A particle in a floor plan of twelve rectangles

A · B ·
C D E ·
F G H ·
I J K L

The columns are 1, 1, 4 and 4 wide, and the rows, from the top, 1, 3, 2 and 2 high. Bound the lowest eigenvalue λ of the continuum −∇² in the lettered region, with ψ = 0 on its walls. Is the five-point finite-difference eigenvalue a bound here?

Bounds are rounded outwards (lower ones down, upper ones up). Gaps and percentages come from the printed bounds.

Enlarging the region lowers λ, so the enclosing 10×8 box gives λ ≥ π²(1/100 + 1/64) ≥ 0.2529. Rounding it into a disc of the same area 55 also lowers it (Faber–Krahn), so λ ≥ 2.4048²π/55 ≥ 0.3303. Along a wall-to-wall chord of length ℓ, the kinetic energy is at least π²/ℓ² per unit probability. Summed over the axis-parallel chords through a point, 1/ℓ² is 1/100 + 1/64 = 41/1600 in I and K; 1/100 + 1/49 = 149/4900 in J; 1/64 + 1/36 = 25/576 in C, E, F and H; 1/49 + 1/36 = 85/1764 in D and G; 1/64 + 1/16 = 5/64 in B; 1/100 + 1/4 = 13/50 in L; and no less in A. So λ ≥ 41π²/1600 ≥ 0.2529.

The inscribed 6×7 rectangle CDEFGHIJK gives λ ≤ 85π²/1764 ≤ 0.4756. A better trial state mixes the normalized ground states of two rectangles, each extended by zero: u₁ on CDEFGHIJK (6×7, level 0.4756) and u₂ on BEHK (4×8, level 0.7711). Where they overlap, (∫uᵢuⱼ, ∫∇uᵢ·∇uⱼ) is (0.787, 0.338) for u₁u₂. These are rounded to the safe side, and ψ = 10u₁ + u₂ has ∫ψ² ≥ 116.74 and ∫|∇ψ|² ≤ 55.0911, so λ ≤ 0.4720.

Hersch's method gives each shared edge its own number p, and adds p∫ψ² over that edge to the energy on one side and −p∫ψ² on the other, which changes nothing in total. Each rectangle then separates into intervals with these Robin coefficients at their ends (∞ at walls), and λ is at least the lowest rectangle's level. The table gives each interval's two coefficients and its ground state, with rounded constants and coordinates measured within the rectangle, and adds up the exact levels, each rounded down.

rectangle | x ends: ground state | y ends: ground state | level ≥
A | (∞, ∞): sin(πx) | (−3.08, ∞): sinh(3.07(1−y)) | 9.8696 − 9.4045 = 0.4651
B | (∞, ∞): sin(πx/4) | (−1.06, ∞): sinh(0.427(1−y)) | 0.6168 − 0.1822 = 0.4346
C | (∞, −0.91): sin(0.515x) | (−0.07, 3.08): sin(0.423(3−y) + 0.14) | 0.2651 + 0.1793 = 0.4444
D | (0.91, −0.37): sin(0.415x + 0.43) | (−0.01, ∞): sin(0.517(3−y)) | 0.1719 + 0.2674 = 0.4393
E | (0.37, ∞): sin(0.542(4−x)) | (−0.04, 1.06): sin(0.375(3−y) + 0.34) | 0.2941 + 0.1405 = 0.4346
F | (∞, −0.92): sin(0.486x) | (0.4, 0.07): cos(0.444y − 0.73) | 0.2361 + 0.1975 = 0.4336
G | (0.92, −0.31): sin(0.519x + 0.51) | (0.41, 0.01): cos(0.407y − 0.79) | 0.2690 + 0.1655 = 0.4345
H | (0.31, ∞): sin(0.526(4−x)) | (0.33, 0.04): cos(0.397y − 0.69) | 0.2765 + 0.1575 = 0.4340
I | (∞, −0.9): sin(0.542x) | (∞, −0.4): sin(0.380y) | 0.2940 + 0.1441 = 0.4381
J | (0.9, −0.28): sin(0.551x + 0.55) | (∞, −0.41): sin(0.361y) | 0.3038 + 0.1302 = 0.4340
K | (0.28, 1.42): sin(0.454(4−x) + 0.31) | (∞, −0.33): sin(0.488y) | 0.2057 + 0.2383 = 0.4440
L | (−1.42, ∞): sinh(1.42(4−x)) | (∞, ∞): sin(πy/2) | −2.0164 + 2.4674 = 0.4510

Hence λ ≥ 0.4336, set by F. Subdividing tightens this. Each row below uses the optimal p on its grid for the lower bound, and Rayleigh–Ritz with piecewise biquadratic functions for the upper one. Graded parts grow as 1:3:5:… from both ends.

parts per side | numbers p | functions | lower | upper | gap/upper | time
1 | 15 | 31 | 0.4357 | 0.4503 | 3.2% | 6 ms
2 equal | 78 | 157 | 0.4386 | 0.4460 | 1.7% | 10 ms
4 equal | 348 | 697 | 0.4412 | 0.4450 | 0.85% | 30 ms
8 equal | 1464 | 2929 | 0.4428 | 0.4446 | 0.40% | 0.1 s
8 graded | 1464 | 2929 | 0.44368 | 0.44443 | 0.17% | 0.1 s
16 graded | 6000 | 12001 | 0.44417 | 0.44439 | 0.050% | 0.5 s

The certificate's 0.4336 closes 91% of the gap between Faber–Krahn's 0.3303 and the upper bound 0.44439.

On a box, the five-point Laplacian always underestimates λ. On this region it gives, in floating point:

spacing | inner points | eigenvalue | verdict
1/2 | 183 | 0.44501 | too high
1/3 | 439 | 0.44509 | too high
1/4 | 805 | 0.44499 | too high
1/6 | 1867 | 0.44482 | too high
1/8 | 3369 | 0.44471 | too high
1/12 | 7693 | 0.44459 | too high
1/16 | 13777 | 0.44453 | too high

So it is not a lower bound here.